Ground-state bootstrap of a loop of three Josephson junctions

Superconducting islands 1 and 2 and the ground, 0, are joined by the junctions 1–0, 1–2 (flux phase π) and 2–0. A junction of the default area, 1, has capacitance C and Josephson energy 15, in units of e²/2C. A further capacitance C joins each of 1–0 and 2–0. H = 4nᵀc⁻¹n + V, where c is the capacitance matrix in units of C, nⱼ = −i ∂/∂φⱼ counts Cooper pairs, with no cut-off, and
  V = −15 cos φ₁ − 15 cos φ₂ + 15 cos(φ₁ − φ₂).
Bound the ground energy E₀ on both sides.

Bounds, including derived ones, are rounded outwards (lower ones down, upper ones up). Gaps and growth factors come from the printed numbers, and keep two significant digits.

Here c = [3, −1; −1, 3], so the charging energy is 1.5n₁² + n₁n₂ + 1.5n₂². The ground state is invariant under (φ₁, φ₂) → (−φ₁, −φ₂) and (φ₁, φ₂) → (φ₂, φ₁). For an angle θ, write i[H, θ] = 2κm with [θ, m] = i, and V′ = i[m, V]. The stationarity of m sin tθ is the recursion 2κt⟨m cos tθ m⟩ = ⟨V′ sin tθ⟩ − ½κt³⟨cos tθ⟩. For instance, at t = 1:
  θ = φ₁: κ = 1.5, m = (3n₁ + n₂)/3, V′ = 15 sin φ₁ + 5 sin φ₂ − 10 sin(φ₁ − φ₂)
    ⟨m cos θ m⟩ = (30 − 3⟨cos φ₁⟩ − 20⟨cos φ₂⟩ − 30⟨cos 2φ₁⟩ − 10⟨cos(φ₁ + φ₂)⟩ + 10⟨cos(φ₁ − φ₂)⟩ + 20⟨cos(2φ₁ − φ₂)⟩)/12
  θ = φ₁ − φ₂: κ = 2, m = 0.5n₁ − 0.5n₂, V′ = 7.5 sin φ₁ − 7.5 sin φ₂ − 15 sin(φ₁ − φ₂)
    ⟨m cos θ m⟩ = (−30 + 15⟨cos φ₁⟩ + 15⟨cos φ₂⟩ − 4⟨cos(φ₁ − φ₂)⟩ − 15⟨cos(2φ₁ − φ₂)⟩ − 15⟨cos(φ₁ − 2φ₂)⟩ + 30⟨cos(2φ₁ − 2φ₂)⟩)/16

For a real periodic F, H is the local energy ε = (H exp F)/exp F plus a positive form in the operators ∂ⱼ − ∂ⱼF. Take
  F = 1.8 cos φ₁ + 1.8 cos φ₂ − 1.8 cos(φ₁ − φ₂)
  ∂₁F = −1.8 sin φ₁ + 1.8 sin(φ₁ − φ₂)
  ∂₂F = −1.8 sin φ₂ − 1.8 sin(φ₁ − φ₂)
  ε = −8.1 − 9.06 cos φ₁ − 9.06 cos φ₂ + 2.43 cos 2φ₁ + 1.62 cos(φ₁ + φ₂) + 9.78 cos(φ₁ − φ₂) + 2.43 cos 2φ₂ − 3.24 cos(2φ₁ − φ₂) − 3.24 cos(φ₁ − 2φ₂) + 3.24 cos(2φ₁ − 2φ₂)
A sum of squares proves ε ≥ −18.2, so E₀ ≥ −18.2.

At level L, an operator O combines products of up to L of V's exponentials, and of up to L − 1 with one nⱼ. Every state has ⟨O†O⟩ ≥ 0, and the ground state is stationary and has ⟨O†[H, O]⟩ ≥ 0 too. The least and greatest ⟨H⟩ that they allow bound E₀, by exactly checked semidefinite duals. The gap is from the lower bound to the best trial energy, relative to the zero-point energy, E₀ − min V ≈ 5.73.

L | operators | lower, from ⟨O†O⟩ alone | lower | upper | gap | seconds
1 | 9 | −18.52 | −18.10 | none | 0.23 | 0.1
2 | 33 | −16.95 | −16.819 | −15.46 | 0.0082 | 0.2
3 | 75 | −16.811 | −16.77265 | −16.41 | 6.5×10⁻⁵ | 1
4 | 135 | −16.783 | −16.7722837 | −16.57 | 1.2×10⁻⁶ | 6

Trial states give E₀ ≤ −16.18 (a product state) and E₀ ≤ −16.7722768 (all |nⱼ| ≤ 15). The bootstrap's upper bound can't pass about −16.729, the ground energy with n shifted by (0.5, 0.5), whose commutators are the same. With constraints left out at level 3:

restriction | lower | distance from the best trial energy grows by
no exponential multiplies an nⱼ | −16.90 | ×340
⟨O†[H, O]⟩ ≥ 0 only at level 2, stationarity kept | −16.784 | ×31
no product of three exponentials | −16.7749 | ×7.0
no new operator uses φ₁ or φ₂ | −16.807 | ×93
no new operator uses φ₁ − φ₂ | −16.7823 | ×27

The constraints bound other means too. The last two columns are uncertified.

mean of | certified at level 3, with ⟨H⟩ ≤ the trial energy | an optimum of ⟨O†O⟩ ≥ 0 at level 1 | product state
cos φ₁ | [0.4514, 0.4545] | 0.47 | 0.50
cos(φ₁ − φ₂) | [−0.3861, −0.3796] | −0.42 | −0.28
n₁² | [0.971, 0.984] | 0.72 | 0.98
n₁n₂ | [−0.381, −0.367] | −0.33 | 0 within 10⁻⁴

With a flux phase of 0 on junction 1–2 instead, level 3 and a trial state put E₀ in [−36.59579, −36.59577], lower by at least 19.8. With a flux phase of π/2 on junction 1–2 instead, level 3 and a trial state put E₀ in [−31.17386, −31.17385], lower by at least 14.4. The harmonic approximation min V + ½Σω, with min V ≈ −22.5 and ω ≈ 5.48, 6.71, gives −16.405, which is provably too high.